Ground-state bootstrap of a loop of three Josephson junctions

Superconducting islands 1 and 2 and the ground, 0, are joined by the junctions 1–0, 1–2 (area 0.75, flux phase π) and 2–0. A junction of the default area, 1, has capacitance C and Josephson energy 10, in units of e²/2C. H = 4nᵀc⁻¹n + V, where c is the capacitance matrix in units of C, nⱼ = −i ∂/∂φⱼ counts Cooper pairs, with no cut-off, and
  V = −10 cos φ₁ − 10 cos φ₂ + 7.5 cos(φ₁ − φ₂).
Bound the ground energy E₀ on both sides.

Bounds, including derived ones, are rounded outwards (lower ones down, upper ones up). Gaps and growth factors come from the printed numbers.

Here c = [1.75, −0.75; −0.75, 1.75], so the charging energy is 2.8n₁² + 2.4n₁n₂ + 2.8n₂². The ground state is invariant under (φ₁, φ₂) → (−φ₁, −φ₂) and (φ₁, φ₂) → (φ₂, φ₁). For an angle θ, write i[H, θ] = 2κm with [θ, m] = i, and V′ = i[m, V]. The stationarity of m sin tθ is the recursion 2κt⟨m cos tθ m⟩ = ⟨V′ sin tθ⟩ − ½κt³⟨cos tθ⟩. For instance, at t = 1:
  θ = φ₁: κ = 2.8, m = (7n₁ + 3n₂)/7, V′ = (70 sin φ₁ + 30 sin φ₂ − 30 sin(φ₁ − φ₂))/7
    ⟨m cos θ m⟩ = (175 − 49⟨cos φ₁⟩ − 75⟨cos φ₂⟩ − 175⟨cos 2φ₁⟩ − 75⟨cos(φ₁ + φ₂)⟩ + 75⟨cos(φ₁ − φ₂)⟩ + 75⟨cos(2φ₁ − φ₂)⟩)/196
  θ = φ₁ − φ₂: κ = 3.2, m = 0.5n₁ − 0.5n₂, V′ = 5 sin φ₁ − 5 sin φ₂ − 7.5 sin(φ₁ − φ₂)
    ⟨m cos θ m⟩ = (−75 + 50⟨cos φ₁⟩ + 50⟨cos φ₂⟩ − 32⟨cos(φ₁ − φ₂)⟩ − 50⟨cos(2φ₁ − φ₂)⟩ − 50⟨cos(φ₁ − 2φ₂)⟩ + 75⟨cos(2φ₁ − 2φ₂)⟩)/128

For a real periodic F, H is the local energy ε = (H exp F)/exp F plus a positive form in the operators ∂ⱼ − ∂ⱼF. Take
  F = 1.1 cos φ₁ + 1.1 cos φ₂ − 0.7 cos(φ₁ − φ₂)
  ∂₁F = −1.1 sin φ₁ + 0.7 sin(φ₁ − φ₂)
  ∂₂F = −1.1 sin φ₂ − 0.7 sin(φ₁ − φ₂)
  ε = −4.172 − 5.688 cos φ₁ − 5.688 cos φ₂ + 1.694 cos 2φ₁ + 1.452 cos(φ₁ + φ₂) + 3.808 cos(φ₁ − φ₂) + 1.694 cos 2φ₂ − 1.232 cos(2φ₁ − φ₂) − 1.232 cos(φ₁ − 2φ₂) + 0.784 cos(2φ₁ − 2φ₂)
A sum of squares proves ε ≥ −9.94, so E₀ ≥ −9.94. With more harmonics,
  F = 1.29 cos φ₁ + 1.29 cos φ₂ − 0.07 cos 2φ₁ − 0.03 cos(φ₁ + φ₂) − 0.69 cos(φ₁ − φ₂) − 0.07 cos 2φ₂
  ε = −5.47972 − 4.30336 cos φ₁ − 4.30336 cos φ₂ + 1.54574 cos 2φ₁ + 1.4478 cos(φ₁ + φ₂) + 3.26148 cos(φ₁ − φ₂) + 1.54574 cos 2φ₂ − 0.50568 cos 3φ₁ − 0.37152 cos(2φ₁ + φ₂) − 1.20744 cos(2φ₁ − φ₂) − 0.37152 cos(φ₁ + 2φ₂) − 1.20744 cos(φ₁ − 2φ₂) − 0.50568 cos 3φ₂ + 0.02744 cos 4φ₁ + 0.0168 cos(3φ₁ + φ₂) + 0.15456 cos(3φ₁ − φ₂) + 0.02712 cos(2φ₁ + 2φ₂) + 0.73824 cos(2φ₁ − 2φ₂) + 0.0168 cos(φ₁ + 3φ₂) + 0.15456 cos(φ₁ − 3φ₂) + 0.02744 cos 4φ₂
Now ε ≥ −9.47, so E₀ ≥ −9.47.

At level L, an operator O combines products of up to L of V's exponentials, and of up to L − 1 with one nⱼ. Every state has ⟨O†O⟩ ≥ 0, and the ground state is stationary and has ⟨O†[H, O]⟩ ≥ 0 too. The least and greatest ⟨H⟩ that they allow bound E₀, by exactly checked semidefinite duals. The gap is from the lower bound to the best trial energy, relative to the zero-point energy, E₀ − min V ≈ 5.16.

L | operators | lower, from ⟨O†O⟩ alone | lower | upper | gap | seconds
1 | 9 | −10.24 | −9.77 | none | 0.15 | 0.1
2 | 33 | −9.098 | −9.020 | −7.41 | 0.0033 | 0.3
3 | 75 | −9.020 | −9.002811 | −8.38 | 8.3×10⁻⁶ | 1

Trial states give E₀ ≤ −8.47 (a product state) and E₀ ≤ −9.002768 (all |nⱼ| ≤ 15). The bootstrap's upper bound can't pass about −8.87, the ground energy with n shifted by (0.5, 0.5), whose commutators are the same. With constraints left out at level 2:

restriction | lower | distance from the best trial energy grows by
no exponential multiplies an nⱼ | −9.18 | ×10
only multiples of one term's angle | −9.041 | ×2.2
⟨O†[H, O]⟩ ≥ 0 only at level 1, stationarity kept | −9.093 | ×5.2
no new operator uses φ₁ or φ₂ | −9.43 | ×25
no new operator uses φ₁ − φ₂ | −9.067 | ×3.7

The constraints bound other means too. The last two columns are uncertified.

mean of | certified at level 2, with ⟨H⟩ ≤ the trial energy | an optimum of ⟨O†O⟩ ≥ 0 at level 1 | product state
cos φ₁ | [0.595, 0.630] | 0.56 | 0.67
cos(φ₁ − φ₂) | [0.108, 0.181] | −0.098 | 0.34
n₁² | [0.352, 0.386] | 0.32 | 0.42
n₁n₂ | [0.021, 0.051] | −0.034 | 0 within 10⁻⁴

The mean of 7.5 cos(φ₁ − φ₂) is provably positive, so that term is frustrated. O = −sin φ₁ + sin φ₂ − 0.8 sin(φ₁ − φ₂) has zero mean, ⟨O[H, O]⟩ ≤ 4.512 and ⟨O²⟩ ≥ 2.778, so E₁ − E₀ ≤ 1.625 (diagonalization gives 1.322). With a flux phase of 0 on junction 1–2 instead, level 2 and a trial state put E₀ in [−18.9408, −18.9361], lower by at least 9.93. With a flux phase of π/2 on junction 1–2 instead, level 2 and a trial state put E₀ in [−15.9668, −15.9626], lower by at least 6.95. The harmonic approximation min V + ½Σω, with min V ≈ −14.167 and ω ≈ 5.16, 7.30, gives −7.937, which is provably too high.